A particle in a polyiamond of 35 triangles

·· ·· ·· ▼A ▲B ▼C ▲D ·· ·· ·· ··
·· ·· ▼E ▲F ▼G ▲H ▼I ▲J ▼K ▲L ··
·· ·· ▲M ▼N ▲O ▼P ▲Q ▼R ▲S ▼T ▲U
▼V ▲W ▼X ▲Y ▼Z ▲a ▼b ▲c ▼d ▲e ··
·· ·· ·· ·· ▲f ▼g ▲h ▼i ·· ·· ··

These equilateral triangles of side 1 are joined along their common edges. Bound the lowest eigenvalue λ₁ of the continuum −∇² with hard walls. Where is the particle?

Bounds are rounded outwards (lower ones down, upper ones up), and the tabulated levels μ are rounded down. Gaps come from the printed bounds.

The area is 35√3/4, so Faber–Krahn gives λ₁ ≥ 1.198. Along the three lattice directions, chord lengths ℓ are at most (5, 5, 4) in P, Q, b and c; (5, 4, 4) in G, H, N, O, R, S, Z, a and d; (4, 4, 4) in F, I and J. Each chord costs at least π²/ℓ², |∇ψ|² is 2/3 of the three squared derivatives' sum, and no triangle, listed or not, has a smaller Σ1/ℓ² than the first, so λ₁ ≥ (2π²/3)(1/25 + 1/25 + 1/16) ≥ 0.9376.

Crouzeix–Raviart functions are linear on each triangle and match only at edge midpoints. Their lowest level μ obeys μu = 16u − 4s, where s sums u over the other edges of an edge's two triangles. By Collatz–Wielandt, the largest s/u for any positive u on the 42 inner edges bounds μ from below:

edge | u | s | s/u ≤
AB | 18 | 21 + 43 = 64 | 3.556
BC | 21 | 18 + 43 + 16 = 77 | 3.667
BG | 43 | 18 + 21 + 51 + 67 = 157 | 3.652
CD | 16 | 21 + 38 = 59 | 3.688
DI | 38 | 16 + 67 + 57 = 140 | 3.685
EF | 28 | 51 + 49 = 100 | 3.572
FG | 51 | 43 + 28 + 49 + 67 = 187 | 3.667
FN | 49 | 28 + 51 + 36 + 65 = 180 | 3.674
GH | 67 | 43 + 51 + 67 + 85 = 246 | 3.672
HI | 67 | 38 + 67 + 85 + 57 = 247 | 3.687
HP | 85 | 67 + 67 + 85 + 93 = 312 | 3.671
IJ | 57 | 38 + 67 + 38 + 67 = 210 | 3.685
JK | 38 | 57 + 67 + 16 = 140 | 3.685
JR | 67 | 57 + 38 + 85 + 67 = 247 | 3.687
KL | 16 | 38 + 21 = 59 | 3.688
LT | 21 | 16 + 43 + 18 = 77 | 3.667
MN | 36 | 49 + 18 + 65 = 132 | 3.667
MX | 18 | 36 + 11 + 19 = 66 | 3.667
NO | 65 | 49 + 36 + 85 + 69 = 239 | 3.677
OP | 85 | 85 + 65 + 69 + 93 = 312 | 3.671
OZ | 69 | 65 + 85 + 41 + 63 = 254 | 3.682
PQ | 93 | 85 + 85 + 85 + 86 = 341 | 3.667
QR | 85 | 67 + 93 + 86 + 67 = 313 | 3.683
Qb | 86 | 93 + 85 + 72 + 67 = 317 | 3.687
RS | 67 | 67 + 85 + 43 + 51 = 246 | 3.672
ST | 43 | 21 + 67 + 51 + 18 = 157 | 3.652
Sd | 51 | 67 + 43 + 50 + 28 = 188 | 3.687
TU | 18 | 21 + 43 = 64 | 3.556
VW | 3 | 11 | 3.667
WX | 11 | 18 + 3 + 19 = 40 | 3.637
XY | 19 | 18 + 11 + 41 = 70 | 3.685
YZ | 41 | 69 + 19 + 63 = 151 | 3.683
Za | 63 | 69 + 41 + 72 + 49 = 231 | 3.667
ab | 72 | 86 + 63 + 49 + 67 = 265 | 3.681
ag | 49 | 63 + 72 + 20 + 24 = 179 | 3.654
bc | 67 | 86 + 72 + 50 + 37 = 245 | 3.657
cd | 50 | 51 + 67 + 37 + 28 = 183 | 3.660
ci | 37 | 67 + 50 + 17 = 134 | 3.622
de | 28 | 51 + 50 = 101 | 3.608
fg | 20 | 49 + 24 = 73 | 3.650
gh | 24 | 49 + 20 + 17 = 86 | 3.584
hi | 17 | 37 + 24 = 61 | 3.589

So μ ≥ 16 − 4×59/16 = 5/4, from CD and KL. Liu's bound 1/λ₁ ≤ 1/μ + (0.1893h)² allows for what such functions miss on triangles of side h. With h = 1 it gives λ₁ ≥ 1.196. From above, take a continuous piecewise linear ψ with these values on the lattice with h = 1/2, where dots lie on the wall:

             ·   ·   ·   ·   ·
               ·   2   4   4   ·
         ·   ·   ·   7   9   7   ·   ·   ·
           ·   3   9  13  14  11   7   4   ·
             ·   9  15  18  18  14   9   4   ·
           ·   6  13  18  20  18  13   7   2   ·
 ·   ·   ·   4   9  14  18  18  15   9   ·   ·   ·
   ·   0   2   4   7  11  14  13   9   3   ·
     ·   ·   ·   ·   ·   8   9   6   ·   ·   ·
                   ·   2   4   4   ·
                 ·   ·   ·   ·   ·

With Σψ² = 5687 and Σψψ′ = 15354 over neighbouring pairs, λ₁ ≤ 32(17061 − 15354)/(17061 + 15354) ≤ 1.686. On finer meshes, the same two methods give:

h | edges | μ | lower | upper | gap/upper | time
1/2 | 189 | 1.458 | 1.439 | 1.677 | 14% | 20 ms
1/4 | 798 | 1.51412 | 1.509 | 1.595 | 5.4% | 50 ms
1/8 | 3276 | 1.536 | 1.534 | 1.568 | 2.2% | 0.1 s
1/16 | 13272 | 1.5448 | 1.544 | 1.558 | 0.90% | 1.5 s (also bounding λ₂ to λ₅)

Given λ₂ ≥ 3.55 from the last mesh, Lehmann–Goerisch with 3133 quartic functions narrows this to 1.550903 ≤ λ₁ ≤ 1.550953.

From the largest down, the probabilities in the best trial state, and in brackets those of the Crouzeix–Raviart eigenvector at h = 1 (both uncertified), are Q 11.9% (10.7%), P 11.8% (10.5%), b 8.2% (7.7%), R 8.1% (7.5%), O 8.0% (7.4%), H 8.0% (7.4%), a 4.8% (5.1%), Z 4.5% (4.7%), J 4.4% (4.3%), I 4.3% (4.3%), S 3.6% (4.0%), G 3.6% (4.0%) and the other 23 together 18.8% (22.4%).